Closed-form bounds for a benzenoid C₃₄H₂₀ hydrocarbon of eight rings in the Hubbard model

The molecule is C₃₄H₂₀, with the SMILES c1ccc2c(c1)ccc1cc3c(ccc4c5c6ccccc6ccc5c5ccccc5c34)cc12. Its 34 carbons, numbered in that order, have one π orbital each, and the 41 bonds are 1–2–3–4–5–6, 7–8–…–32, 33–34, 1–6, 4–34, 5–7, 9–34, 11–32, 12–33, 15–32, 16–25, 17–22 and 26–31. The Hamiltonian is H = −t Σ hᵢⱼ + U Σ nᵢ↑nᵢ↓, where hᵢⱼ = Σσ (c†ᵢσ cⱼσ + h.c.) hops along a bond. Here t = 1 and U = 4, so energies are in units of t.

We bracket E₀, the lowest energy of this finite lattice model with 34 π electrons, from the bond graph and its spectrum. Working figures are rounded, while bounds come from interval arithmetic.

Bounds are rounded outwards (lower ones down, upper ones up), and working figures to the nearest. Gaps and percentages come from the printed bounds.

The graph is bipartite, with the 17 atoms 1, 3, 5, 8, 10, 12, 14, 16, 18, 20, 22, 24, 26, 28, 30, 32 and 34 on one sublattice and 17 on the other, so by Lieb's theorem the ground state has spin 0. Its adjacency matrix A has no zero eigenvalues, and the eigenvalues are ±x, where y = x² solves y¹⁷ − 41y¹⁶ + 758y¹⁵ − … − 2704 = 0. So x = 2.6163, 2.4445, 2.2275, 2.0846, 1.8093, 1.6867, 1.5506, 1.4142, 1.3425, 1.2377, 1.1943, 1.0594, 0.8841, 0.7984, 0.7479, 0.5543 and 0.4253. Dropping the repulsion gives E₀ ≥ −2Σx ≥ −48.156.

At half filling the repulsion equals 2Σ(nᵢ − 1)². Give each atom all of its repulsion and half of each hop. Its d neighbours act as one orbital with hopping √d/2, so that star's lowest energy is 1 − √(1 + d). With 20 of degree 2 and 14 of degree 3, E₀ ≥ −20×0.7321 − 14×1.0000 = −28.6420.

Langer and Mattis's bound splits H − 34 by spin, into two copies of Tσ + Σsᵢ(nᵢσ − ½), where Tσ is one spin's hopping and sᵢ = 2nᵢ,−σ − 1 = ±1 is conserved. With s the diagonal matrix of those signs, each is at least −½tr√(A² + 1 − (As + sA)). Changing sign on one sublattice reverses only the last term, so by concavity it can be dropped:
E₀ ≥ 34 − tr√(A² + 1) ≈ 34 − 2(2.8009 + 2.6411 + 2.4417 + 2.3120 + 2.0673 + 1.9609 + 1.8451 + 1.7320 + 1.6740 + 1.5912 + 1.5577 + 1.4568 + 1.3348 + 1.2796 + 1.2487 + 1.1433 + 1.0867) = −26.3476, and the certified bound is E₀ ≥ −26.348.

For upper bounds, let the two spins fill the negative levels of −A with opposite staggered potentials ±Δ. At Δ = 1.5, with ω = √(x² + Δ²), each eigenvalue ±x contributes −x²/ω to the hopping energy and Δ/ω to the total staggered moment.

x | eigenvalues | ω | x²/ω | Δ/ω
2.6163 | 2 | 3.0158 | 2.2697 | 0.4974
2.4445 | 2 | 2.8680 | 2.0835 | 0.5230
2.2275 | 2 | 2.6855 | 1.8476 | 0.5586
2.0846 | 2 | 2.5682 | 1.6921 | 0.5841
1.8093 | 2 | 2.3502 | 1.3929 | 0.6382
1.6867 | 2 | 2.2572 | 1.2604 | 0.6645
1.5506 | 2 | 2.1574 | 1.1145 | 0.6953
1.4142 | 2 | 2.0615 | 0.9701 | 0.7276
1.3425 | 2 | 2.0130 | 0.8953 | 0.7452
1.2377 | 2 | 1.9447 | 0.7877 | 0.7713
1.1943 | 2 | 1.9174 | 0.7439 | 0.7823
1.0594 | 2 | 1.8364 | 0.6112 | 0.8168
0.8841 | 2 | 1.7412 | 0.4489 | 0.8615
0.7984 | 2 | 1.6992 | 0.3751 | 0.8828
0.7479 | 2 | 1.6761 | 0.3337 | 0.8949
0.5543 | 2 | 1.5991 | 0.1921 | 0.9380
0.4253 | 2 | 1.5591 | 0.1160 | 0.9621

The hopping energy is −34.2694, and the moment per atom is m = 0.73786. Each atom's double occupancy is (1 − mᵢ²)/4, and uneven moments only lower the total, so this spin-density wave's repulsion is at most 34(1 − m²) ≈ 15.4891, and E₀ ≤ −18.780. A self-consistent unrestricted determinant reaches −18.832, with |n↑ − n↓| = 0.77 (6, 7, 8, 10, 13, 21, 23, 33), 0.76 (1, 2, 3, 14, 18, 19, 20, 24, 27, 28, 29, 30), 0.68 (4, 16, 25, 26, 32, 34) and 0.67 (5, 9, 11, 12, 15, 17, 22, 31) on the atoms in brackets.

A product of singlets puts the six-electron ground state on the hexagons {1, 2, 3, 4, 5, 6}, {9, 10, 11, 12, 33, 34}, {15, 16, 25, 26, 31, 32} and {17, 18, 19, 20, 21, 22} (at most −3.6687 each) and the two-electron one on 7–8, 13–14, 23–24, 27–28 and 29–30 (2 − √8 = −0.8284 each). The other 12 bonds average to zero, so E₀ ≤ −18.816.

With the unrestricted determinant, −26.348 ≤ E₀ ≤ −18.832, a gap of 40% of that state's binding energy from separate atoms. Redoing the closed-form constructions at other U, with Δ retuned (to 0, the free determinant, for U ≤ 2), gives:

U | E₀ ≥ | ≤ spin-density wave | ≤ product of singlets | gap to the best of these
0.5 | −44.145 | −43.905 | −37.928 | 0.55%
1 | −40.595 | −39.655 | −34.212 | 2.4%
2 | −34.690 | −31.155 | −27.817 | 11%
8 | −17.153 | −10.004 | −10.553 | 63%
16 | −9.690 | −5.092 | −5.472 | 77%